Squares of differential operators for a position-dependent mass

(a) On the line, with p = −i d/dx, let H = 3px²p + p² + 2x⁴ + (1/2)x². Enclose E₀, the infimum of ⟨H⟩.
(b) As in (a), with H = 3px²p + p² + 2x⁴ + 2x².

Bounds are rounded outwards (lower ones down, upper ones up). Gaps and percentages come from the rounded numbers as printed.

(a) H is real, so take ψ real. Products are reduced by parts: ∫fψψ′ = −½∫f′ψ².

The squares
  2‖x²ψ − (1/3)ψ‖² = ⟨2x⁴ − (4/3)x² + 2/9⟩
  3‖xψ′‖² = ⟨3px²p⟩
  ‖ψ′ + (4/3)xψ‖² = ⟨p² + (16/9)x² − 4/3⟩
  (1/18)‖xψ‖² = ⟨(1/18)x²⟩
add up to ⟨H − 10/9⟩, so E₀ ≥ 10/9 > 1.11.

Mixing xψ′ into the squares does better:
  2‖x²ψ + (29/24)xψ′ + (3/8)ψ‖² = ⟨(841/288)px²p + 2x⁴ − (23/4)x² − 5/8⟩
  (23/288)‖xψ′ + (27/23)ψ‖² = ⟨(23/288)px²p + 3/184⟩
  ‖ψ′ + (5/2)xψ‖² = ⟨p² + (25/4)x² − 5/2⟩
These add up to ⟨H − 143/46⟩, so E₀ ≥ 143/46 > 3.10.

The state e^(−x²) has ⟨px²p⟩ = 3/4, ⟨p²⟩ = 1, ⟨x⁴⟩ = 3/16 and ⟨x²⟩ = 1/4, so E₀ ≤ 9/4 + 1 + 3/8 + 1/8 = 15/4 = 3.75.

So 3.10 ≤ E₀ ≤ 3.75, a gap of 32% of the height above the least value of H's Weyl symbol (2.05). Numerically (uncertified) E₀ ≈ 3.550. On the same scale the lower bounds 1.11 and 3.10 miss it by 119% and 22%, and the upper by 9.8%.

(b) The squares
  2‖x²ψ − (1/4)ψ‖² = ⟨2x⁴ − x² + 1/8⟩
  3‖xψ′‖² = ⟨3px²p⟩
  ‖ψ′ + (5/3)xψ‖² = ⟨p² + (25/9)x² − 5/3⟩
  (2/9)‖xψ‖² = ⟨(2/9)x²⟩
add up to ⟨H − 37/24⟩, so E₀ ≥ 37/24 > 1.54.

Mixing xψ′ into the squares does better:
  2‖x²ψ + (19/16)xψ′ + (3/8)ψ‖² = ⟨(361/128)px²p + 2x⁴ − (45/8)x² − 39/64⟩
  (23/128)‖xψ′ + (14/23)ψ‖² = ⟨(23/128)px²p − 63/1472⟩
  ‖ψ′ + (11/4)xψ‖² = ⟨p² + (121/16)x² − 11/4⟩
  (1/16)‖xψ‖² = ⟨(1/16)x²⟩
These add up to ⟨H − 313/92⟩, so E₀ ≥ 313/92 > 3.40.

The state e^(−x²) has ⟨px²p⟩ = 3/4, ⟨p²⟩ = 1, ⟨x⁴⟩ = 3/16 and ⟨x²⟩ = 1/4, so E₀ ≤ 9/4 + 1 + 3/8 + 1/2 = 33/8 < 4.13.

So 3.40 ≤ E₀ ≤ 4.13, a gap of 30% of the height above the least value of H's Weyl symbol (2.40). Numerically (uncertified) E₀ ≈ 3.903. On the same scale the lower bounds 1.54 and 3.40 miss it by 98% and 21%, and the upper by 9.5%.